A one-dimensional complex ABC with contact forces

The real line holds one particle A of mass 2 and charge −1, one particle B of mass 1 and charge 1 and one particle C of mass 2 and charge 2. H = Σpᵢ²/2mᵢ + Σgᵢⱼδ(xᵢ − xⱼ) over three pairs (ħ = 1), with the charges' products g(AB) = −1, g(AC) = −2 and g(BC) = 2. Is ABC stable, and where is the bottom E of its spectrum?

Decimal bounds, including those on the binding energy, are rounded outwards (lower ones down, upper ones up). Percentages come from the printed bounds.

A pair of reduced mass μ has the cusp exp(−κ|x|), with κ = −μg: κ(AB) = 1 × 2/3 = 2/3, κ(AC) = 2 × 1 = 2 and κ(BC) = −2 × 2/3 = −4/3. So AB is bound at −½ × 2/3 × 1 = −1/3 and AC is bound at −½ × 2 × 2 = −2.

Hall–Post: the internal kinetic energy is the sum of the pairs' relative ones with weights (mᵢ + mⱼ)/5, and each weight divides that pair's energy. Dropping the BC repulsion leaves E ≥ −(1/3)/(3/5) − 2/(4/5) = −55/18 ≥ −3.0556.

Barta: E is at least the least Hψ/ψ of any positive ψ. The product ψ of the three cusps cancels every δ, and decays in each gap at the rate a = Σκ of the pairs spanning it. With vᵢ = −∂ᵢ ln ψ/mᵢ, the three orderings up to reflection have
ordering | a | v | Hψ/ψ = −Σ½mv²
ABC | 8/3, 2/3 | −4/3, 2, 1/3 | −16/9 − 2 − 1/9 = −35/9
ACB | 8/3, −2/3 | −4/3, 5/3, −2/3 | −16/9 − 25/9 − 2/9 = −43/9
BAC | −2/3, 2/3 | 2/3, −2/3, 1/3 | −2/9 − 4/9 − 1/9 = −7/9
The least value, in ACB, proves E ≥ −43/9 ≥ −4.7778. The rate between B and AC is −2/3, so ψ is not normalizable and is no trial state.

The v need not be a gradient. Squaring ∂ᵢ + mᵢvᵢ proves E ≥ −max Σ½mv² whenever the separation speeds of two neighbours, before and after their exchange, add up to at least −2g: 2 for AB, 4 for AC and −4 for BC. The optimum rounds to this, with v reversed and negated in mirror images.
ordering | v | Σ½mv²
ABC | −0.83, 1.65, 0 | 2.05015
ACB | −1.02, 1.01, 0 | 2.0605
BAC | −0.4, −0.88, 1.09 | 2.0425
In ACB, for instance, AC has 2.03 + 1.97 = 4 with CAB and CB has −1.01 − 1.65 = −2.66 with ABC. Hence E ≥ −2.0605.

For an upper bound, let the rate in a gap depend freely on the two groups that it separates: a = 2 for A–BC, 0.01 for B–AC and 2 for C–AB.
ordering | probability, rounded to sum to 1 | v | Σ½mv² | contacts Σga
ABC | 0.0024 | −1, 0, 1 | 2.000 | −2 + 4 = 2
ACB | 0.4988 | −1, 0.995, 0.01 | 1.990 | −4 + 0.02 = −3.98
BAC | 0.4988 | −0.01, −0.995, 1 | 1.990 | −0.01 − 4 = −4.01
The unrounded entries give E ≤ −1.9899, and sums of 3, 8 and 24 such functions give −1.9995, −1.9996 and −1.9999 (0.54 s).

Against E ≤ −2, the energy of separated fragments, relative gaps are 53% for Hall–Post, 139% for Barta and 2.6% for the unrounded v, whose bound is −2.0516 (9 ms). Dropping the BC repulsion lowers that to −2.388.

Thresholds are −2 for B + AC, −1/3 for C + AB and 0 for A + BC. The upper bound is not below the value for B + AC, so stability is left open, but the binding energy cannot exceed 0.0516.